A sum of squares for spinless fermions on two squares that share a corner

The c are fermion operators, and n = c†c. There are N particles. Enclose the lowest eigenvalue E₀ of
  H = 2n₁n₂ + 2n₁n₃ + 3n₂n₄ + 3n₃n₄ + 3n₄n₅ + 3n₄n₆ + 2n₅n₇ + 2n₆n₇ − (3c†₁c₂ + 3c†₁c₃ + c†₂c₄ + c†₃c₄ + c†₄c₅ + c†₄c₆ + 3c†₅c₇ + 3c†₆c₇ + h.c.); N = 2

Bounds are rounded outwards (lower ones down, upper ones up). Unless stated otherwise, percentages come from the rounded numbers as printed.

The aim is to write the energy as a constant plus squares A†A, whose means cannot be negative. H is unchanged by complex conjugation and the site permutations (1 7)(2 5 3 6) and (2 3). Average the ground state over the group that these generate, and write ≃ between operators that then have equal means. Then H ≃ −24c†₁c₂ − 8c†₂c₄ + 8n₁n₂ + 12n₂n₄. Take
  A₁ = c₂ + c₃ − 3c₄ + c₅ − n₁c₂ − n₁c₃ − n₇c₅
    A₁†A₁ = n₂ + n₃ + 9n₄ + n₅ − n₁n₂ − n₁n₃ − n₅n₇ + (c†₂c₃ − 3c†₂c₄ + c†₂c₅ − 3c†₃c₄ + c†₃c₅ − 3c†₄c₅ − n₁c†₂c₃ + 3n₁c†₂c₄ − n₁c†₂c₅ + 3n₁c†₃c₄ − n₁c†₃c₅ − n₇c†₂c₅ − n₇c†₃c₅ + 3n₇c†₄c₅ + n₁n₇c†₂c₅ + n₁n₇c†₃c₅ + h.c.) ≃ 3n₂ + 9n₄ + 2c†₂c₃ − 18c†₂c₄ + 4c†₂c₅ − 3n₁n₂ − 2n₁c†₂c₃ + 18n₁c†₂c₄ − 8n₁c†₂c₅ + 4n₁n₇c†₂c₅
  A₂ = 3c†₂ + c†₃ + 2c†₄ + 3c†₅ + 3c†₆ − 3n₁c†₂ − n₁c†₃ − 3n₇c†₅ − 3n₇c†₆
    A₂†A₂ = 32 − 10n₁ − 9n₂ − n₃ − 4n₄ − 9n₅ − 9n₆ − 18n₇ + 9n₁n₂ + n₁n₃ + 9n₅n₇ + 9n₆n₇ − (3c†₂c₃ + 6c†₂c₄ + 9c†₂c₅ + 9c†₂c₆ + 2c†₃c₄ + 3c†₃c₅ + 3c†₃c₆ + 6c†₄c₅ + 6c†₄c₆ + 9c†₅c₆ − 3n₁c†₂c₃ − 6n₁c†₂c₄ − 9n₁c†₂c₅ − 9n₁c†₂c₆ − 2n₁c†₃c₄ − 3n₁c†₃c₅ − 3n₁c†₃c₆ − 9n₇c†₂c₅ − 9n₇c†₂c₆ − 3n₇c†₃c₅ − 3n₇c†₃c₆ − 6n₇c†₄c₅ − 6n₇c†₄c₆ − 9n₇c†₅c₆ + 9n₁n₇c†₂c₅ + 9n₁n₇c†₂c₆ + 3n₁n₇c†₃c₅ + 3n₁n₇c†₃c₆ + h.c.) ≃ 32 − 28n₁ − 28n₂ − 4n₄ − 24c†₂c₃ − 40c†₂c₄ − 48c†₂c₅ + 28n₁n₂ + 24n₁c†₂c₃ + 40n₁c†₂c₄ + 96n₁c†₂c₅ − 48n₁n₇c†₂c₅
  A₃ = 3n₁ − 4c†₁c₂ (a G condition, as squares of one-body operators are called)
    A₃†A₃ = 9n₁ + 16n₂ − 16n₁n₂ − (12c†₁c₂ + h.c.) ≃ 9n₁ + 16n₂ − 24c†₁c₂ − 16n₁n₂
  A₄ = n₂ − 2c†₂c₄ + 8n₁n₂
    A₄†A₄ = n₂ + 4n₄ + 80n₁n₂ − 4n₂n₄ − (2c†₂c₄ + 16n₁c†₂c₄ + h.c.) ≃ n₂ + 4n₄ − 4c†₂c₄ + 80n₁n₂ − 4n₂n₄ − 32n₁c†₂c₄
  (Σn − 2) ≃ −2 + 2n₁ + 4n₂ + n₄, whose mean is 0
Let W = 12A₁†A₁ + A₂†A₂ + 36A₃†A₃ + 8A₄†A₄ − 148(Σn − 2), and compare it with the energy term by term:
operator | coefficient in W | in 36H
c†₁c₂ | 36·(−24) = −864 | −864
c†₂c₄ | 12·(−18) − 40 + 8·(−4) = −288 | −288
n₁n₂ | 12·(−3) + 28 + 36·(−16) + 8·80 = 56 | 288
n₂n₄ | 8·(−4) = −32 | 432
n₄ | 12·9 − 4 + 8·4 − 148 = −12 | 0
n₁c†₂c₄ | 12·18 + 40 + 8·(−32) = 0 | 0
n₂ | 12·3 − 28 + 36·16 + 8 − 148·4 = 0 | 0
c†₂c₃ | 12·2 − 24 = 0 | 0
n₁c†₂c₃ | 12·(−2) + 24 = 0 | 0
c†₂c₅ | 12·4 − 48 = 0 | 0
n₁c†₂c₅ | 12·(−8) + 96 = 0 | 0
n₁n₇c†₂c₅ | 12·4 − 48 = 0 | 0
n₁ | −28 + 36·9 − 148·2 = 0 | 0
1 | 32 − 148·(−2) = 328 | 0
So 36H ≃ W − 328 + 12n₄ + 232n₁n₂ + 464n₂n₄. As ⟨W⟩ ≥ 0 and products of n's have means in [0, 1] and the other terms in [−½, ½], E₀ ≥ −82/9 ≥ −9.1112.

For an upper bound, take the product (unnormalized; a ket lists its sites' occupations, and its own creation operators stand in the order of those sites):
  3|100⟩ + 2|010⟩ + 2|001⟩ on sites 1, 2 and 3, with ⟨c†₁c₂⟩ = ⟨c†₁c₃⟩ = 6/17, ⟨n₁n₂⟩ = ⟨n₁n₃⟩ = 0, ⟨n₂⟩ = ⟨n₃⟩ = 4/17
  |1000⟩ + 3|0100⟩ + 3|0010⟩ + 4|0001⟩ on sites 4, 5, 6 and 7, with ⟨c†₄c₅⟩ = ⟨c†₄c₆⟩ = 3/35, ⟨c†₅c₇⟩ = ⟨c†₆c₇⟩ = 12/35, ⟨n₄⟩ = 1/35, ⟨n₄n₅⟩ = ⟨n₄n₆⟩ = ⟨n₅n₇⟩ = ⟨n₆n₇⟩ = 0
The blocks are created one after another. Between two of them, hopping has mean 0, and densities are independent. This gives −12·(6/17) − 4·(3/35) − 12·(12/35) = −5172/595 from the hopping and 6·(4/17)·(1/35) = 24/595 from the interaction. So ⟨H⟩ = −5148/595 ≤ −8.6521.

Hence −9.1112 ≤ E₀ ≤ −8.6521, a gap of 5.3% of the energy that the trial state gains by hopping (8.692). Numerically (uncertified) E₀ ≈ −8.8342, so the lower bound has 60% of the slack. Of the unrounded lower bound's slack in the ground state, in shares rounded to add up, the squares in turn hold 30%, 25%, 5%, 6%, and the leftover terms 34%.